Two atoms in a one-dimensional trap with a point barrier

Atoms A and B of masses 6 and 1 move on a continuous line, each in a harmonic trap with ħ = ω = 1, at whose centre sits a fixed point barrier C. Pairs repel by gδ(x − x′), with g(AB) = 3, g(AC) = 5 and g(BC) = 1. E is the lowest level of even parity.

Bounds are rounded outwards (lower ones down, upper ones up). Gaps come from the printed numbers.

In mass-scaled coordinates this is a plane oscillator, where a pair of reduced mass μ makes a δ line of strength γ = g√μ: 3√(6/7) = 2.7775 for AB, 5√6 = 12.247 for AC and 1√1 = 1.0000 for BC. Each ordering fills a wedge of angle φ, with cos²φ = (6/7) × 6/6² = 1/7 (67.792°) for BAC, cos²φ = (6/7) × 1/1² = 6/7 (22.208°) for ABC and φ = 90° for ACB. Free levels are 1, 3, 3, 3, 5, 5, 5, 5, …, and hard cores on all three pairs give 1 + 180°/90.000° in ACB, so 1 ≤ E ≤ 3.

In the free state with (0, 0) quanta along and across AB, √π V = 2.7775 + 12.247 + 1.0000 ≈ 16.025, so first order estimates 1 + 16.025/√π = 10.041, beyond even the hard-core value.

Weinstein weakens each line by letting it act on only n Hermite modes. With G their free resolvent, each negative eigenvalue of 1/γ + G(ε) is a level lifted above ε. Take ε = 2.3 and the mode exp(−x²/2), which leaves 1.8 for the motion across. On one line G = Γ(−0.65)/2Γ(−0.15) = 0.2641. Between lines √π G = Σⱼ C(2j, j) 4⁻ʲ cos²ʲφ/(2j + 1 − ε):
AB and AC: −1/1.3 + (1/14)/0.7 + (3/392)/2.7 + (5/5488)/4.7 + 0.000114/6.7 + …, so the whole series gives G = −0.3747
AB and BC: −1/1.3 + (3/7)/0.7 + (27/98)/2.7 + (135/686)/4.7 + (405/2744)/6.7 + …, so G = 0.0289
AC and BC: −1/1.3, so G = −0.4340.
On AB, AC and BC, 1/γ + G = [[0.3600 + 0.2641, −0.3747, 0.0289], [−0.3747, 0.0816 + 0.2641, −0.4340], [0.0289, −0.4340, 1.0000 + 0.2641]], with eigenvalues −0.012, 0.773 and 1.47. Of one free level under 2.3, none can stay, so E ≥ 2.3. At 2.35, [[0.674, −0.354, 0.073], [−0.354, 0.395, −0.418], [0.073, −0.418, 1.314]] lifts zero of one, too few.

Rayleigh–Ritz with polynomials in each wedge's polar coordinates gives upper bounds. Gaps are relative to the shift from 1, about 1.64.
n | trial functions | lower | upper | gap | time
1 | 7 | 2.30 | 2.79 | 30% | 0.13 s
2 | 19 | 2.610 | 2.644 | 2.1% | 0.17 s
4 | 61 | 2.6337 | 2.6385 | 0.29% | 0.24 s
8 | 127 | 2.6372 | 2.6384 | 0.073% | 0.44 s
16 | 271 | 2.63806 | 2.63839 | 0.020% | 1.1 s
32 | 433 | 2.63828 | 2.63839 | 0.0067% | 4.3 s
So 2.63828 ≤ E ≤ 2.63839. Eight modes give 2.302 without AB (whose trial ⟨V⟩ is 0.073), 1.820 without AC (whose trial ⟨V⟩ is 0.061) and 2.402 without BC (whose trial ⟨V⟩ is 0.143).

The same methods enclose the other low levels of this symmetry.
level | free | bounds (lower at n = 8) | all cores hard
second | 3 | [3.37100, 3.37116] | 1 + 180°/67.792° ≈ 3.655 in BAC
third | 3 | [4.38944, 4.38983] | 3 + 180°/90.000° ≈ 5.000 in ACB
fourth | 3 | [4.5850, 4.5884] | 1 + 360°/90.000° ≈ 5.000 in ACB
fifth | 5 | [5.32484, 5.32527] | 3 + 180°/67.792° ≈ 5.655 in BAC
sixth | 5 | [5.702768, 5.702803] | 1 + 360°/67.792° ≈ 6.310 in BAC

Scaling all couplings:
g(AB), g(AC), g(BC) | lower at n = 16 | upper
0.3, 0.5, 0.1 | 1.630745 | 1.630808
1.5, 2.5, 0.5 | 2.39513 | 2.39549
6, 10, 2 | 2.78795 | 2.78821
30, 50, 10 | 2.94513 | 2.94530